Two electrons in an elliptic quantum dot

Two electrons in a trap with frequencies 1 and 1.5 have the relative Hamiltonian H = p² + ¼[x² + 2.25y²] + λ/r on ℝ², in oscillator units, with λ = 14. E₁ ≤ E₂ ≤ … are its triplet levels that are odd in x and even in y.

Bounds, including ρ, are rounded outwards (lower ones down, upper ones up). Gaps come from the printed numbers.

At λ = 0, the levels (i + ½) + 1.5(j + ½), with i odd and j even, begin with 2.25 at (1, 0), 4.25 at (3, 0), 5.25 at (1, 2), 6.25 at (5, 0), 7.25 at (3, 2), 8.25 at (1, 4), 8.25 at (7, 0), 9.25 at (5, 2), 10.25 at (3, 4), 10.25 at (9, 0) and 11.25 at (1, 6). The tangent 14/r ≥ 21/3.16 − 7r²/3.16³ takes 0.8874 off each squared trap frequency, leaving modes 0.3356 and 1.1673. So E₁ ≥ 7.732 from 6.6456 + 1.5 × 0.3356 + 0.5 × 1.1673 and E₂ ≥ 8.403 from 6.6456 + 3.5 × 0.3356 + 0.5 × 1.1673.

Trial functions are rᵏ cos lθ exp(−0.3r²), with θ the angle from the x axis and |l| ≤ k ≤ D. H sends rᵏ to (l² − k²)rᵏ⁻² + λrᵏ⁻¹ + (1.2k + 1.2)rᵏ + (0.2025 − 0.3125 cos²θ)rᵏ⁺², and between l = 1, 3 and 5, cos²θ has diagonal 3/4, 1/2, 1/2 and couplings 1/4 and 1/4.

Levels rise with λ, and if Eₙ₊₁ ≥ ρ, a state with mean η < ρ and variance σ² proves Eₙ ≥ η − σ²/(ρ − η). So start from E₁₁ ≥ 11.25, and raise λ while the Ritz value of E₁₀ (D = 28) stays under that.
λ | Ritz values just below η | η − σ²/(ρ − η) | from here on
2.5 | 9.21, 9.31, 10.11, 11.07 | 11.2227 − (2.6×10⁻¹³)/(11.25 − 11.2227) | E₁₀ ≥ 11.222
2.75 | 8.30, 9.30, 9.41, 10.20 | 11.1538 − (8.6×10⁻¹⁴)/(11.222 − 11.1538) | E₉ ≥ 11.153
5.5 | 8.58, 9.29, 10.30, 10.46 | 11.1166 − (3.9×10⁻¹⁴)/(11.153 − 11.1166) | E₈ ≥ 11.116
7.25 | 8.30, 9.23, 9.90, 10.92 | 11.0725 − (4.1×10⁻¹⁴)/(11.116 − 11.0725) | E₇ ≥ 11.072
7.5 | 7.60, 8.39, 9.32, 9.99 | 11.0075 − (1.2×10⁻¹⁴)/(11.072 − 11.0075) | E₆ ≥ 11.007
10.25 | 7.04, 8.63, 9.38, 10.29 | 10.9099 − (1.7×10⁻¹⁶)/(11.007 − 10.9099) | E₅ ≥ 10.909
12 | 7.66, 9.25, 9.97 | 10.8704 − (3.1×10⁻¹⁵)/(10.909 − 10.8704) | E₄ ≥ 10.87

At λ = 14, take ρ = 10.87. On the lowest three Ritz vectors, each negative eigenvalue μ of H − ρ against (H − ρ)² gives one of Lehmann's lower bounds ρ + 1/μ, from E₃ down. E₁'s gap is relative to its Coulomb shift 6.09.
D | functions | E₃ | E₂ | E₁ | σ² for E₁ | gap | time
4 | 6 | [8.54, 11.25] | [5.55, 10.62] | ≤ 8.442 | 0.66 | – | 6 ms
6 | 12 | [9.78, 10.70] | [8.34, 10.03] | [7.02, 8.35] | 0.052 | 22% | 10 ms
8 | 20 | [10.40, 10.63] | [9.846, 9.930] | [8.3369, 8.3380] | 0.0025 | 0.018% | 10 ms
12 | 42 | [10.62278, 10.62320] | [9.92037, 9.92057] | [8.3377111, 8.3377124] | 2.9×10⁻⁶ | 2.1×10⁻⁵% | 30 ms
16 | 72 | [10.62318540, 10.62318572] | [9.92055076, 9.92055102] | [8.337712116, 8.337712118] | 2.3×10⁻⁹ | 3.3×10⁻⁸% | 40 ms
For E₁ alone, ρ = 8.403 would have served too. E₁'s trial state has weights 0.8289, 0.1580, 0.0124, 0.0006 in l = 1, 3, 5, 7, and under 0.0001 in each other l.